Lehmann's and Ritz's bounds from two functions for a hindered plane rotor

(a) A plane rotor has H = −d²/dθ² + V with V = (1/5) cos θ + (1/10) cos 2θ − (1/10) cos 3θ, on 2π-periodic functions and in units of its rotational constant. E₀ < E₁ < … are its levels among states odd in θ. Enclose E₀ and E₁ with 2 × 2 matrices.
(b) As in (a), with V = (1/5) cos θ + (1/2) cos 2θ − (1/10) cos 3θ.
(c) As in (a), with V = (1/5) cos θ + 2 cos 2θ − (1/10) cos 3θ.

Bounds, including those on roots, are rounded outwards (lower ones down, upper ones up). Percentage gaps come from the rounded numbers as printed.

(a) Writing ψ = f(θ) sin θ turns H into −∇² + V on f, where ∇²f = f″ + 2f′ cot θ, with weight sin²θ, and V gains the constant 1. With c = cos θ ∈ [−1, 1] and the constant 1 included, V = −2c³/5 + c²/5 + c/2 + 9/10.

Without V, level n is n(n + 2). Since
  V − 3/4 = −2c³/5 + c²/5 + c/2 + 3/20 = (c + 1/2)²(3/5 − 2c/5) ≥ 0
min–max gives E₂ ≥ 8 + 3/4 = 35/4.

Put K = H − 35/4, and take χ₁ = 1 and χ₂ = c. Then Kχ₁ = −2c³/5 + c²/5 + c/2 − 157/20 and Kχ₂ = −2c⁴/5 + c³/5 + c²/2 − 97c/20. Averaging over the normalized measure, ⟨cⁿ⁺²⟩/⟨cⁿ⟩ = (n + 1)/(n + 4) and odd moments vanish, so ⟨c²⟩ = 1/4, ⟨c⁴⟩ = 1/8, ⟨c⁶⟩ = 5/64 and ⟨c⁸⟩ = 7/128. Then
  A₁₁ = (χ₁, Kχ₁) = ⟨−2c³/5 + c²/5 + c/2 − 157/20⟩ = 1/20 − 157/20 = −39/5
  A₁₂ = (χ₁, Kχ₂) = ⟨−2c⁴/5 + c³/5 + c²/2 − 97c/20⟩ = −1/20 + 1/8 = 3/40
  A₂₂ = (χ₂, Kχ₂) = ⟨−2c⁵/5 + c⁴/5 + c³/2 − 97c²/20⟩ = 1/40 − 97/80 = −19/16
  B₁₁ = (Kχ₁, Kχ₁) = ⟨4c⁶/25 − 4c⁵/25 − 9c⁴/25 + 162c³/25 − 289c²/100 − 157c/20 + 24649/400⟩ = 1/80 − 9/200 − 289/400 + 24649/400 = 24347/400
  B₁₂ = (Kχ₁, Kχ₂) = ⟨4c⁷/25 − 4c⁶/25 − 9c⁵/25 + 132c⁴/25 − 229c³/100 − 127c²/20 + 15229c/400⟩ = −1/80 + 33/50 − 127/80 = −47/50
  B₂₂ = (Kχ₂, Kχ₂) = ⟨4c⁸/25 − 4c⁷/25 − 9c⁶/25 + 102c⁵/25 − 169c⁴/100 − 97c³/20 + 9409c²/400⟩ = 7/800 − 9/320 − 169/800 + 9409/1600 = 113/20
and the overlaps are S = [[1, 0], [0, 1/4]]. A is negative definite, with determinant 14811/1600.

Write E = 35/4 − s. Ritz's det(A + sS) = 0 is 400s² − 5020s + 14811 = 0, with roots of at least 7.80735 and 4.74264. Lehmann's det(B + sA) = 0 is 1481100s² − 18593465s + 54882844 = 0, with roots of at most 7.80798 and 4.74586. The latter is Ritz's method for 1/K on the vectors Kχ, and gives lower bounds on E₀ and E₁, since K has no third negative level.

So 0.94202 ≤ E₀ ≤ 0.94265 and 4.00414 ≤ E₁ ≤ 4.00736, gaps of 0.021% and 0.11% of the numerical spacing. The uncertified numerical values are 0.942202 and 4.004965.

(b) With c = cos θ ∈ [−1, 1] and the constant 1 included, V = −2c³/5 + c² + c/2 + 1/2.

Without V, level n is n(n + 2). Since
  V − 3/8 = −2c³/5 + c² + c/2 + 1/8 = (1/2)(c + 1/2)² + c²(1/2 − 2c/5) ≥ 0
min–max gives E₂ ≥ 8 + 3/8 = 67/8.

Put K = H − 67/8, and take χ₁ = 1 and χ₂ = c. Then Kχ₁ = −2c³/5 + c² + c/2 − 63/8 and Kχ₂ = −2c⁴/5 + c³ + c²/2 − 39c/8. Averaging over the normalized measure, ⟨cⁿ⁺²⟩/⟨cⁿ⟩ = (n + 1)/(n + 4) and odd moments vanish, so ⟨c²⟩ = 1/4, ⟨c⁴⟩ = 1/8, ⟨c⁶⟩ = 5/64 and ⟨c⁸⟩ = 7/128. Then
  A₁₁ = (χ₁, Kχ₁) = ⟨−2c³/5 + c² + c/2 − 63/8⟩ = 1/4 − 63/8 = −61/8
  A₁₂ = (χ₁, Kχ₂) = ⟨−2c⁴/5 + c³ + c²/2 − 39c/8⟩ = −1/20 + 1/8 = 3/40
  A₂₂ = (χ₂, Kχ₂) = ⟨−2c⁵/5 + c⁴ + c³/2 − 39c²/8⟩ = 1/8 − 39/32 = −35/32
  B₁₁ = (Kχ₁, Kχ₁) = ⟨4c⁶/25 − 4c⁵/5 + 3c⁴/5 + 73c³/10 − 31c²/2 − 63c/8 + 3969/64⟩ = 1/80 + 3/40 − 31/8 + 3969/64 = 18633/320
  B₁₂ = (Kχ₁, Kχ₂) = ⟨4c⁷/25 − 4c⁶/5 + 3c⁵/5 + 61c⁴/10 − 25c³/2 − 51c²/8 + 2457c/64⟩ = −1/16 + 61/80 − 51/32 = −143/160
  B₂₂ = (Kχ₂, Kχ₂) = ⟨4c⁸/25 − 4c⁷/5 + 3c⁶/5 + 49c⁵/10 − 19c⁴/2 − 39c³/8 + 1521c²/64⟩ = 7/800 + 3/64 − 19/16 + 1521/256 = 30781/6400
and the overlaps are S = [[1, 0], [0, 1/4]]. A is negative definite, with determinant 53339/6400.

Write E = 67/8 − s. Ritz's det(A + sS) = 0 is 1600s² − 19200s + 53339 = 0, with roots of at least 7.6319 and 4.368. Lehmann's det(B + sA) = 0 is 17068480s² − 205262080s + 571906453 = 0, with roots of at most 7.6403 and 4.3856.

So 0.7347 ≤ E₀ ≤ 0.7431 and 3.9894 ≤ E₁ ≤ 4.0070, gaps of 0.26% and 0.54% of the numerical spacing. The uncertified numerical values are 0.73555 and 3.99926.

(c) With c = cos θ ∈ [−1, 1] and the constant 1 included, V = −2c³/5 + 4c² + c/2 − 1.

Without V, level n is n(n + 2). Since
  V + 17/16 = −2c³/5 + 4c² + c/2 + 1/16 = (c + 1/4)² + c²(3 − 2c/5) ≥ 0
min–max gives E₂ ≥ 8 − 17/16 = 111/16 > 27/4.

Put K = H − 27/4, and take χ₁ = 1 and χ₂ = c. Then Kχ₁ = −2c³/5 + 4c² + c/2 − 31/4 and Kχ₂ = −2c⁴/5 + 4c³ + c²/2 − 19c/4. Averaging over the normalized measure, ⟨cⁿ⁺²⟩/⟨cⁿ⟩ = (n + 1)/(n + 4) and odd moments vanish, so ⟨c²⟩ = 1/4, ⟨c⁴⟩ = 1/8, ⟨c⁶⟩ = 5/64 and ⟨c⁸⟩ = 7/128. Then
  A₁₁ = (χ₁, Kχ₁) = ⟨−2c³/5 + 4c² + c/2 − 31/4⟩ = 1 − 31/4 = −27/4
  A₁₂ = (χ₁, Kχ₂) = ⟨−2c⁴/5 + 4c³ + c²/2 − 19c/4⟩ = −1/20 + 1/8 = 3/40
  A₂₂ = (χ₂, Kχ₂) = ⟨−2c⁵/5 + 4c⁴ + c³/2 − 19c²/4⟩ = 1/2 − 19/16 = −11/16
  B₁₁ = (Kχ₁, Kχ₁) = ⟨4c⁶/25 − 16c⁵/5 + 78c⁴/5 + 51c³/5 − 247c²/4 − 31c/4 + 961/16⟩ = 1/80 + 39/20 − 247/16 + 961/16 = 3727/80
  B₁₂ = (Kχ₁, Kχ₂) = ⟨4c⁷/25 − 16c⁶/5 + 78c⁵/5 + 9c⁴ − 199c³/4 − 25c²/4 + 589c/16⟩ = −1/4 + 9/8 − 25/16 = −11/16
  B₂₂ = (Kχ₂, Kχ₂) = ⟨4c⁸/25 − 16c⁷/5 + 78c⁶/5 + 39c⁵/5 − 151c⁴/4 − 19c³/4 + 361c²/16⟩ = 7/800 + 39/32 − 151/32 + 361/64 = 3439/1600
and the overlaps are S = [[1, 0], [0, 1/4]]. A is negative definite, with determinant 927/200.

Write E = 27/4 − s. Ritz's det(A + sS) = 0 is 50s² − 475s + 927 = 0, with roots of at least 6.755 and 2.744. Lehmann's det(B + sA) = 0 is 593280s² − 5943560s + 12756653 = 0, with roots of at most 6.904 and 3.115.

So −0.154 ≤ E₀ ≤ −0.005 and 3.635 ≤ E₁ ≤ 4.006, gaps of 3.7% and 9.2% of the numerical spacing. The uncertified numerical values are −0.1154 and 3.9195.